Bounds on the magnetization of the ionic Hubbard model on a chain with triangles, four-rings, pentagons and four sites per cell at n = 1/2

Spin-½ electrons move on an infinite one-dimensional lattice with sites A, B, C and D in each cell. Each cell's bonds, with the far end's cell offset in brackets, are of five types:
  α: A–B, C–D
  β: A–D, B–C
  γ: B–D
  δ: A–C(1)
  ζ: B–A(1), C–D(1)
Each site has four bonds.

  H = −Σ_bonds t T_ij + Σ_sites [U d_i + ε n_i],

with T_ij = Σ_σ (c†_iσ c_jσ + h.c.), n_i = n_i↑ + n_i↓ and d_i = n_i↑ n_i↓. Here t = 1 and U = 12; ε = −3 on A and C; ε = 3 on B and D. There are n = 1/2 electrons per site, or 2 per cell. Let m be twice the total Sᶻ per site, and e(m) the lowest energy per site at that m. How large can m be in a ground state, with and without a field term −b m?

Bounds are rounded outwards (lower ones down, upper ones up), and the lines' intercepts down. Percentages come from the printed numbers, and the percentage of saturation is rounded up.

Lower bounds come from Anderson's argument. In a symmetry-averaged state equivalent terms have equal means, so one cell of H − μ Σ n_i − 2bSᶻ has the same mean as any cluster operator h with the same total coefficient for each type of term. That mean is at least the lowest level of h over all particle numbers, or the sum of these if several clusters share h. The equivalent sites are A ~ C and B ~ D. The coefficients are optimized on the sites B0 C0 D0 D1 (I) and A0 B0 D0 C1 (II), and then on A0 B0 C0 D0 A1 C1 D1, there with T_ij and S_i·S_j allowed on further pairs (S_i the spin at i), in 3 s a point. Sites are named by position, so B1 is site B of cell 1. Upper bounds are from matrix-product states of bond dimension up to 56. The gap between the two is given relative to the energy 0.333 that the lowest trial state gains over uncorrelated sites, filled at random so as to minimize just the on-site terms. These have energy −1.500.

At m = 1/8, with sites numbered from 1 as listed, the coefficients on four sites, at μ = −1.28 and b = 0.31, round to
  h on I = −1.51 T_23 − 1.51 T_12 − 1.19 T_13 − 2 T_24 + 12.76 d_2 + 8.13 d_1 + 8.12 d_3 + 7.36 d_4 − 2.41 n_2 + 2.72 n_1 + 2.72 n_3 + 2.3 n_4 + 0.03 Sᶻ_2 − 0.14 Sᶻ_1 − 0.14 Sᶻ_3 − 0.1 Sᶻ_4.
  h on II = −0.49 T_12 − 0.49 T_13 + 0.19 T_23 − T_14 + 7.42 d_1 + 3.82 d_4 + 0.2 d_2 + 0.19 d_3 − 0.93 n_1 − 0.1 n_4 + 0.41 n_2 + 0.41 n_3 − 0.66 Sᶻ_1 − 0.61 Sᶻ_4 − 0.43 Sᶻ_2 − 0.43 Sᶻ_3.
With 0, 1, 2, … electrons the lowest levels are about 0.00, −3.897, −3.894, −1.35, 2.71, 11.39, 21.96, 34.06, 47.03 on I; 0.00, −2.060, −2.064, −2.059, −1.65, −1.04, 0.24, 4.00, 11.21 on II. The proved minima give e ≥ [−3.8970 − 2.0642 − 1.28 × 2 + 0.31 × 0.5]/4 ≥ −2.092. A separate certificate, not shown, has less rounded coefficients, and its own minima over all particle numbers give −2.091.

At m = 3/8, the coefficients on four sites, at μ = 0.33 and b = 1.05, round to
  h on I = −1.52 T_23 − 1.52 T_12 − 1.25 T_13 − 2 T_24 + 16.81 d_2 + 8.24 d_1 + 8.25 d_3 + 8.07 d_4 − 5.52 n_2 + 1.72 n_1 + 1.72 n_3 + 1.18 n_4 − 2.09 Sᶻ_2 − 1.64 Sᶻ_1 − 1.64 Sᶻ_3 − 1.15 Sᶻ_4.
  h on II = −0.48 T_12 − 0.48 T_13 + 0.25 T_23 − T_14 + 5.7 d_1 + 1.49 d_4 − 0.28 d_2 − 0.28 d_3 − 1.2 n_1 + 0.06 n_4 + 0.36 n_2 + 0.36 n_3 − 1.18 Sᶻ_1 − 0.93 Sᶻ_4 + 0.11 Sᶻ_2 + 0.12 Sᶻ_3.
The levels are about 0.00, −7.678, −7.678, −6.83, −4.24, 3.61, 13.31, 25.34, 39.57 on I; 0.00, −2.432, −2.436, −2.425, −2.426, −2.24, −1.42, 0.32, 5.79 on II. The proved minima give e ≥ [−7.6785 − 2.4365 + 0.33 × 2 + 1.05 × 1.5]/4 = −1.970.

The table's other lower bounds, including all those on 7 sites, come from separate certificates that are not shown. Unless stated otherwise, what follows uses the better lower bound in each row. Full polarization is m = 1/2. Each certificate holds at every m, as a line of slope b below e(m).
m | lower bound, 4 sites | lower bound, 7 sites | upper bound | gap | the better bound's line
0 | −2.123 | −1.925 | −1.833 | 28% | −1.925
1/8 | −2.091 | −1.899 | −1.818 | 24% | −1.931 + 0.253m
1/6 | −2.077 | −1.889 | −1.812 | 23% | −1.933 + 0.26m
1/4 | −2.049 | −1.866 | −1.799 | 20% | −1.951 + 0.34m
1/3 | −2.008 | −1.837 | −1.784 | 16% | −1.954 + 0.351m
3/8 | −1.970 | −1.822 | −1.775 | 14% | −1.957 + 0.359m
1/2 | −1.815 | −1.773 | −1.746 | 8.1% | –
At full polarization any large enough b will do, so no line is listed.

Without a field, no line may lie above a trial energy at the ground state's m. Here the state with m = 0 reaches −1.833, so m ≤ (−1.833 + 1.954)/0.351 ≤ 0.35. That is 70% of saturation at most. By convexity and spin reversal e(0) is the minimum, so full polarization costs at least −1.773 + 1.833 = 0.06 and at most −1.746 + 1.925 = 0.179 per site. To beat the state with m = 0, saturation needs b ≥ (−1.773 + 1.833)/0.5 ≥ 0.120.

In a field, m minimizes e − bm. A line a + sm and a trial value Φ of e − bm then require a + (s − b)m ≤ Φ.
  At b = 0.08 the state with m = 0 reaches −1.833, so m ≤ (−1.833 + 1.957)/(0.359 − 0.08) ≤ 0.45.
  At b = 0.14, 0.22 or 0.28 the table's lines give no useful limit on m.

Convexity also brackets the field that holds a given m between chords (lower limits under 0.01 are left out):
  m = 1/8: b ≤ (−1.746 + 1.899)/0.375 ≤ 0.41
  m = 1/6: b ≤ (−1.746 + 1.889)/(1/3) ≤ 0.43
  m = 1/4: b ≤ (−1.746 + 1.866)/0.25 ≤ 0.48
  m = 1/3: b ≤ (−1.746 + 1.837)/(1/6) ≤ 0.55
  m = 3/8: b ≥ (−1.822 + 1.833)/0.375 ≥ 0.02 and b ≤ (−1.746 + 1.822)/0.125 ≤ 0.61